Ten impenetrable particles of unequal masses

Point particles of masses 2, 3, 3, 2, 2, 2, 1, 2, 2 and 3 keep that order in a hard box of length 1. H = −Σ(1/mᵢ)∂ᵢ², and ψ vanishes at every contact, so this is a billiard in a 10-simplex. Bound its ground energy E, in units of π².

Bounds are rounded outwards (lower ones down, upper ones up). Percentages come from the printed bounds.

Equal masses m are free fermions with E = 385/m, and adding mass lowers E, so 385/3 ≤ E ≤ 385.

Let s₀, …, s₁₀ be the gaps. Their product φ is positive, and its local energy Hφ/φ, whose minimum is a lower bound (Barta), is 1/(s₀s₁) + 2/(3s₁s₂) + 2/(3s₂s₃) + 1/(s₃s₄) + 1/(s₄s₅) + 1/(s₅s₆) + 2/(s₆s₇) + 1/(s₇s₈) + 1/(s₈s₉) + 2/(3s₉s₁₀). Apply AM–GM with the weights (8, 4, 5, 6, 6, 5, 8, 5, 5, 6)/58. The resulting monomial is least at s = (8, 12, 9, 11, 12, 11, 13, 13, 10, 11, 6)/116, so π²E ≥ 8×58³/(6⁶·8¹⁶·9⁹·10²⁵·11³³·12⁴⁰·13²⁶·15⁵·16⁸·18⁶)^(1/58), or E ≥ 113.9.

Dropping the kinetic energy of every (k + 1)-th particle turns it into a wall that may stand anywhere. A block between walls costs e/length², and by Hölder the blocks together cost at least (Σ∛e)³. Unequal blocks are triangles and tetrahedra, certified by finite elements. Their e and all cube roots are rounded down.

k | frozen particles | blocks' masses and e | cost
1 | 1, 3, 5, 7, 9 | (3) 1/3; (2) 1/2; (2) 1/2; (2) 1/2; (3) 1/3 | (0.693 + 0.793 + 0.793 + 0.793 + 0.693)³ ≥ 53.36
1 | 2, 4, 6, 8, 10 | (2) 1/2; (3) 1/3; (2) 1/2; (1) 1; (2) 1/2 | (0.793 + 0.693 + 0.793 + 1 + 0.793)³ ≥ 67.51
2 | 1, 4, 7, 10 | (3, 3) 5/3; (2, 2) 5/2; (2, 2) 5/2 | (1.185 + 1.357 + 1.357)³ ≥ 59.27
2 | 2, 5, 8 | (2) 1/2; (3, 2) 2.062; (2, 1) 3.643; (2, 3) 2.062 | (0.793 + 1.272 + 1.538 + 1.272)³ ≥ 115.8
2 | 3, 6, 9 | (2, 3) 2.062; (2, 2) 5/2; (1, 2) 3.643; (3) 1/3 | (1.272 + 1.357 + 1.538 + 0.693)³ ≥ 114.7
3 | 1, 5, 9 | (3, 3, 2) 5.427; (2, 1, 2) 8.892; (3) 1/3 | (1.757 + 2.071 + 0.693)³ ≥ 92.40
3 | 2, 6, 10 | (2) 1/2; (3, 2, 2) 6.125; (1, 2, 2) 9.163 | (0.793 + 1.829 + 2.092)³ ≥ 104.7
3 | 3, 7 | (2, 3) 2.062; (2, 2, 2) 7; (2, 2, 3) 6.125 | (1.272 + 1.912 + 1.829)³ ≥ 125.9
3 | 4, 8 | (2, 3, 3) 5.427; (2, 2, 1) 9.163; (2, 3) 2.062 | (1.757 + 2.092 + 1.272)³ ≥ 134.2

Each particle moves in k of its k + 1 rows, so E ≥ 53.36 + 67.51 ≥ 120.8, E ≥ (59.27 + 115.8 + 114.7)/2 ≥ 144.8 and E ≥ (92.40 + 104.7 + 125.9 + 134.2)/3 ≥ 152.4. From above, try Πsᵃ, with a power a for each gap.

gap | adjacent Σ1/m | a | Σ(1/m)/(2a − 1) | mean s
s₀ | 1/2 | 5/4 | 1/3 | 3.5/43 = 0.081
s₁ | 1/2 + 1/3 = 5/6 | 3/2 | 5/12 | 4/43 = 0.093
s₂ | 1/3 + 1/3 = 2/3 | 5/4 | 4/9 | 3.5/43 = 0.081
s₃ | 1/3 + 1/2 = 5/6 | 3/2 | 5/12 | 4/43 = 0.093
s₄ | 1/2 + 1/2 = 1 | 3/2 | 1/2 | 4/43 = 0.093
s₅ | 1/2 + 1/2 = 1 | 3/2 | 1/2 | 4/43 = 0.093
s₆ | 1/2 + 1 = 3/2 | 7/4 | 3/5 | 4.5/43 = 0.105
s₇ | 1 + 1/2 = 3/2 | 7/4 | 3/5 | 4.5/43 = 0.105
s₈ | 1/2 + 1/2 = 1 | 3/2 | 1/2 | 4/43 = 0.093
s₉ | 1/2 + 1/3 = 5/6 | 3/2 | 5/12 | 4/43 = 0.093
s₁₀ | 1/3 | 1 | 1/3 | 3/43 = 0.070

With Σ(2a + 1) = 43 and the fourth column's sum, Dirichlet's integral gives π²E ≤ 42×41×(911/180)/4. A polynomial factor improves on it:

degree | terms | E ≤ | excess over 152.4 | time
0 | 1 | 220.8 | 45% | 8 ms
1 | 11 | 219.4 | 44% | 9 ms
2 | 66 | 203.5 | 34% | 20 ms
3 | 286 | 199.0 | 31% | 0.2 s

So 152.4 ≤ E ≤ 199.0, where the lower bound is that of k = 3. The last trial state has the mean gaps (0.075, 0.089, 0.083, 0.090, 0.095, 0.096, 0.110, 0.110, 0.095, 0.090, 0.067).